Order of two Bloch levels at H in a hexagonal lattice with space group P6/mmm

A particle in the infinite continuum has H = −∇² + V, with

V = −0.1 C₁ − 0.1 C₂ − 0.1 C₃
C₁ = cos x + cos y + cos(x − y)
C₂ = [cos x + cos y + cos(x − y)] cos z
C₃ = cos 2z

The coordinates are the phases bᵢ·r of the cell's reciprocal basis, so ∇² = ∂x² + ∂x∂y + ∂y² + 0.5∂z², with energies in units of ħ²b₁²/2m. Reciprocal vectors G = (h, j, l) have integer entries, and |G|² = h² + hj + j² + 0.5l².

At Bloch vectors ±k, with k = (1/3, 1/3, 1/2), sector A is even under (x, y, z) → (x, y, −z), and odd under (−x, −x + y, z) and (−x, −y, −z). Sector B is even under (−x, −x + y, z) and (−x + y, y, z), and odd under (x, y, −z). Bound their lowest levels, E_A and E_B, and Δ = E_B − E_A.

Bounds are rounded outwards (lower ones down, upper ones up). Percentages and bounds on Δ come from the printed numbers.

Term by term, V ≥ v = −(0.1×3 + 0.1×3 + 0.1×1) = −0.7.

Sector A has symmetrized waves of kinetic energy 11/24, 35/24, 35/24, …, of which 16 are needed.

function | kinetic energy t | mean square
f₁ = sin(2x/3 − y/3) cos(z/2) + sin(x/3 + y/3) cos(z/2) | 11/24 | 1/2
f₂ = sin(4x/3 − 2y/3) cos(z/2) + sin(2x/3 + 2y/3) cos(z/2) | 35/24 | 1/2
f₃ = sin(2x/3 − y/3) cos(3z/2) + sin(x/3 + y/3) cos(3z/2) | 35/24 | 1/2
f₄ = sin(5x/3 − y/3) cos(z/2) + sin(4x/3 + y/3) cos(z/2) | 59/24 | 1/2
f₅ = sin(5x/3 − 4y/3) cos(z/2) + sin(x/3 + 4y/3) cos(z/2) | 59/24 | 1/2
f₆ = sin(4x/3 − 2y/3) cos(3z/2) + sin(2x/3 + 2y/3) cos(3z/2) | 59/24 | 1/2
f₇ = sin(4x/3 − 5y/3) cos(z/2) − sin(x/3 − 5y/3) cos(z/2) | 59/24 | 1/2
f₈ = sin(5x/3 − y/3) cos(3z/2) + sin(4x/3 + y/3) cos(3z/2) | 83/24 | 1/2
f₉ = sin(5x/3 − 4y/3) cos(3z/2) + sin(x/3 + 4y/3) cos(3z/2) | 83/24 | 1/2
f₁₀ = sin(4x/3 − 5y/3) cos(3z/2) − sin(x/3 − 5y/3) cos(3z/2) | 83/24 | 1/2
f₁₁ = sin(2x/3 − y/3) cos(5z/2) + sin(x/3 + y/3) cos(5z/2) | 83/24 | 1/2
f₁₂ = sin(7x/3 − 2y/3) cos(z/2) + sin(5x/3 + 2y/3) cos(z/2) | 107/24 | 1/2
f₁₃ = sin(7x/3 − 5y/3) cos(z/2) + sin(2x/3 + 5y/3) cos(z/2) | 107/24 | 1/2
f₁₄ = sin(4x/3 − 2y/3) cos(5z/2) + sin(2x/3 + 2y/3) cos(5z/2) | 107/24 | 1/2
f₁₅ = sin(7x/3 − 2y/3) cos(3z/2) + sin(5x/3 + 2y/3) cos(3z/2) | 131/24 | 1/2
f₁₆ = sin(7x/3 − 5y/3) cos(3z/2) + sin(2x/3 + 5y/3) cos(3z/2) | 131/24 | 1/2

C₁f₁ = −(1/2) f₁ + (1/2) f₂ + (1/2) f₄ + (1/2) f₅
C₂f₁ = −(1/4) f₁ + (1/4) f₂ − (1/4) f₃ + (1/4) f₄ + (1/4) f₅ + (1/4) f₆ + (1/4) f₈ + (1/4) f₉
C₃f₁ = (1/2) f₃ + (1/2) f₁₁
Vf₁ = 0.075 f₁ − 0.075 f₂ − 0.025 f₃ − 0.075 f₄ − 0.075 f₅ − 0.025 f₆ − 0.025 f₈ − 0.025 f₉ − 0.05 f₁₁
C₁f₂ = (1/2) f₁ + (1/2) f₄ + (1/2) f₇ + (1/2) f₁₂ + (1/2) f₁₃
C₂f₂ = (1/4) f₁ + (1/4) f₃ + (1/4) f₄ + (1/4) f₇ + (1/4) f₈ + (1/4) f₁₀ + (1/4) f₁₂ + (1/4) f₁₃ + (1/4) f₁₅ + (1/4) f₁₆
C₃f₂ = (1/2) f₆ + (1/2) f₁₄
Vf₂ = −0.075 f₁ − 0.025 f₃ − 0.075 f₄ − 0.05 f₆ − 0.075 f₇ − 0.025 f₈ − 0.025 f₁₀ − 0.075 f₁₂ − 0.075 f₁₃ − 0.05 f₁₄ − 0.025 f₁₅ − 0.025 f₁₆

So f₁ has energy θ = 11/24 + 0.075 = 8/15, and squared couplings (after normalization) w₂ = 0.075² = 0.005625, w₃ = 0.025² = 0.000625, w₄ = 0.075² = 0.005625, w₅ = 0.075² = 0.005625, w₆ = 0.025² = 0.000625, w₈ = 0.025² = 0.000625, w₉ = 0.025² = 0.000625 and w₁₁ = 0.05² = 0.0025. Orthogonal to f₁ and f₂, H ≥ t + v ≥ 35/24 − 0.7 = 91/120. So E = 0.5121 is a lower bound if the Schur complement of H − E on f₁ and f₂ is nonnegative. Each other function lowers that by at most the product of its couplings over t + v − E, which leaves 1/2 × [[a, b], [b, c]], with
a = 637/30000 − 0.000625/(7387/30000) − 0.011875/(37387/30000) − 0.00375/(67387/30000) ≥ 0.00749
c = 28387/30000 − 0.000625/(7387/30000) − 0.01375/(37387/30000) − 0.00125/(67387/30000) − 0.01375/(97387/30000) − 0.00125/(127387/30000) ≥ 0.92757
|b| = |−0.075 − 0.000625/(7387/30000) − 0.006875/(37387/30000) − 0.000625/(67387/30000)| ≤ 0.08334
As a > 0 and ac ≥ b², E_A ≥ 0.5121. From above, f₁ + u f₂ has energy (8/15 − 0.15 u + (35/24) u²)/(1 + u²), and u = 0.081 gives E_A ≤ 0.5273.

Sector B starts at t = 11/24, 35/24, 35/24, …, of which ten are needed.

function | t | mean square
g₁ = [cos(2x/3 − y/3) + cos(x/3 − 2y/3) + cos(x/3 + y/3)] sin(z/2) | 11/24 | 3/4
g₂ = [cos(4x/3 − 2y/3) + cos(2x/3 − 4y/3) + cos(2x/3 + 2y/3)] sin(z/2) | 35/24 | 3/4
g₃ = [cos(2x/3 − y/3) + cos(x/3 − 2y/3) + cos(x/3 + y/3)] sin(3z/2) | 35/24 | 3/4
g₄ = [cos(5x/3 − 4y/3) + cos(5x/3 − y/3) + cos(4x/3 − 5y/3) + cos(4x/3 + y/3) + cos(x/3 − 5y/3) + cos(x/3 + 4y/3)] sin(z/2) | 59/24 | 3/2
g₅ = [cos(4x/3 − 2y/3) + cos(2x/3 − 4y/3) + cos(2x/3 + 2y/3)] sin(3z/2) | 59/24 | 3/4
g₆ = [cos(5x/3 − 4y/3) + cos(5x/3 − y/3) + cos(4x/3 − 5y/3) + cos(4x/3 + y/3) + cos(x/3 − 5y/3) + cos(x/3 + 4y/3)] sin(3z/2) | 83/24 | 3/2
g₇ = [cos(2x/3 − y/3) + cos(x/3 − 2y/3) + cos(x/3 + y/3)] sin(5z/2) | 83/24 | 3/4
g₈ = [cos(7x/3 − 5y/3) + cos(7x/3 − 2y/3) + cos(5x/3 − 7y/3) + cos(5x/3 + 2y/3) + cos(2x/3 − 7y/3) + cos(2x/3 + 5y/3)] sin(z/2) | 107/24 | 3/2
g₉ = [cos(4x/3 − 2y/3) + cos(2x/3 − 4y/3) + cos(2x/3 + 2y/3)] sin(5z/2) | 107/24 | 3/4
g₁₀ = [cos(7x/3 − 5y/3) + cos(7x/3 − 2y/3) + cos(5x/3 − 7y/3) + cos(5x/3 + 2y/3) + cos(2x/3 − 7y/3) + cos(2x/3 + 5y/3)] sin(3z/2) | 131/24 | 3/2

C₁g₁ = g₁ + g₂ + (1/2) g₄
C₂g₁ = −(1/2) g₁ − (1/2) g₂ + (1/2) g₃ − (1/4) g₄ + (1/2) g₅ + (1/4) g₆
C₃g₁ = −(1/2) g₃ + (1/2) g₇
Vg₁ = −0.05 g₁ − 0.05 g₂ − 0.025 g₄ − 0.05 g₅ − 0.025 g₆ − 0.05 g₇
C₁g₂ = g₁ + (1/2) g₄ + (1/2) g₈
C₂g₂ = −(1/2) g₁ + (1/2) g₃ − (1/4) g₄ + (1/4) g₆ − (1/4) g₈ + (1/4) g₁₀
C₃g₂ = −(1/2) g₅ + (1/2) g₉
Vg₂ = −0.05 g₁ − 0.05 g₃ − 0.025 g₄ + 0.05 g₅ − 0.025 g₆ − 0.025 g₈ − 0.05 g₉ − 0.025 g₁₀

Here θ = 11/24 − 0.05 = 49/120, and w₂ = 0.05² = 0.0025, w₄ = 0.025²×2 = 0.00125, w₅ = 0.05² = 0.0025, w₆ = 0.025²×2 = 0.00125 and w₇ = 0.05² = 0.0025. Keeping g₁ and g₂, with E = 0.4016 below 35/24 − 0.7:
a = 101/15000 − 0.00375/(20351/15000) − 0.00375/(35351/15000) ≥ 0.00237
c = 15851/15000 − 0.0025/(5351/15000) − 0.00375/(20351/15000) − 0.00125/(35351/15000) − 0.00375/(50351/15000) − 0.00125/(65351/15000) ≥ 1.04502
|b| = |−0.05 + 0.00125/(20351/15000) − 0.00125/(35351/15000)| ≤ 0.04961
As a > 0 and ac ≥ b², E_B ≥ 0.4016. From above, g₁ + u g₂ has energy (49/120 − 0.1 u + (35/24) u²)/(1 + u²), and u = 0.048 gives E_B ≤ 0.4060.

So far −0.1257 ≤ Δ ≤ −0.1061, which already puts B lower. Now let P project on a sector's n functions of least kinetic energy, listed above or not. Ritz's upper bound ignores the rest. Schur's lower bound keeps the couplings to them, but lowers V to −0.7 among them. Aronszajn's lowers W = V + 0.7 ≥ 0 to WP(PWP)⁻¹PW, and also bounds the second level, which Temple's inequality needs.

sector | n | Ritz (upper) | Schur | Aronszajn | Temple | (upper − best lower)/splitting | time
A | 1 | 0.534 | 0.498 | 0.499 | 0.436 | 30% | 4 ms
A | 3 | 0.527 | 0.514 | 0.514 | 0.507 | 11% | 4 ms
A | 7 | 0.5194 | 0.5173 | 0.5173 | 0.5142 | 1.8% | 4 ms
A | 22 | 0.5178050 | 0.5177950 | 0.5177952 | 0.5177457 | 0.0085% | 5 ms
A | 56 | 0.51779607 | 0.51779605 | 0.51779605 | 0.51779599 | 1.7×10⁻⁵% | 9 ms
B | 1 | 0.409 | 0.397 | 0.397 | 0.379 | 10% | 5 ms
B | 3 | 0.4060 | 0.4015 | 0.4016 | 0.3976 | 3.8% | 5 ms
B | 7 | 0.402711 | 0.402689 | 0.402689 | 0.402617 | 0.019% | 5 ms
B | 18 | 0.40269238 | 0.40269195 | 0.40269196 | 0.40268881 | 0.00036% | 5 ms

Hence −0.11510411 ≤ Δ ≤ −0.11510367, and B is lower. Among all the levels at this k (uncertified), E_A is shared by bands 5 and 6 and E_B is band 2.

First-order perturbation theory gives Δ = −0.125. Second order gives 8/15 − 0.00625/1 − 0.011875/2 − 0.00375/3 ≈ 0.519896 for A, which is provably too high, by about 1.8% of |Δ|. For B it gives 49/120 − 0.0025/1 − 0.00375/2 − 0.00375/3 ≈ 0.402708, which is provably too high, by about 0.014% of |Δ|.

Against E_B ≈ 0.40269199 (from a more precise calculation), at n = 7 the Ritz value, 0.40271060, is 0.00001861 too high and the Schur bound, 0.40268932, is 0.00000267 too low. The omitted part of the state has mean kinetic energy 5.1 and mean potential −0.15 (uncertified), where the bound assumes −0.7. Giving every omitted function the least of their kinetic energies, 107/24, makes the Schur bound 0.40268486, which multiplies its error by 2.7.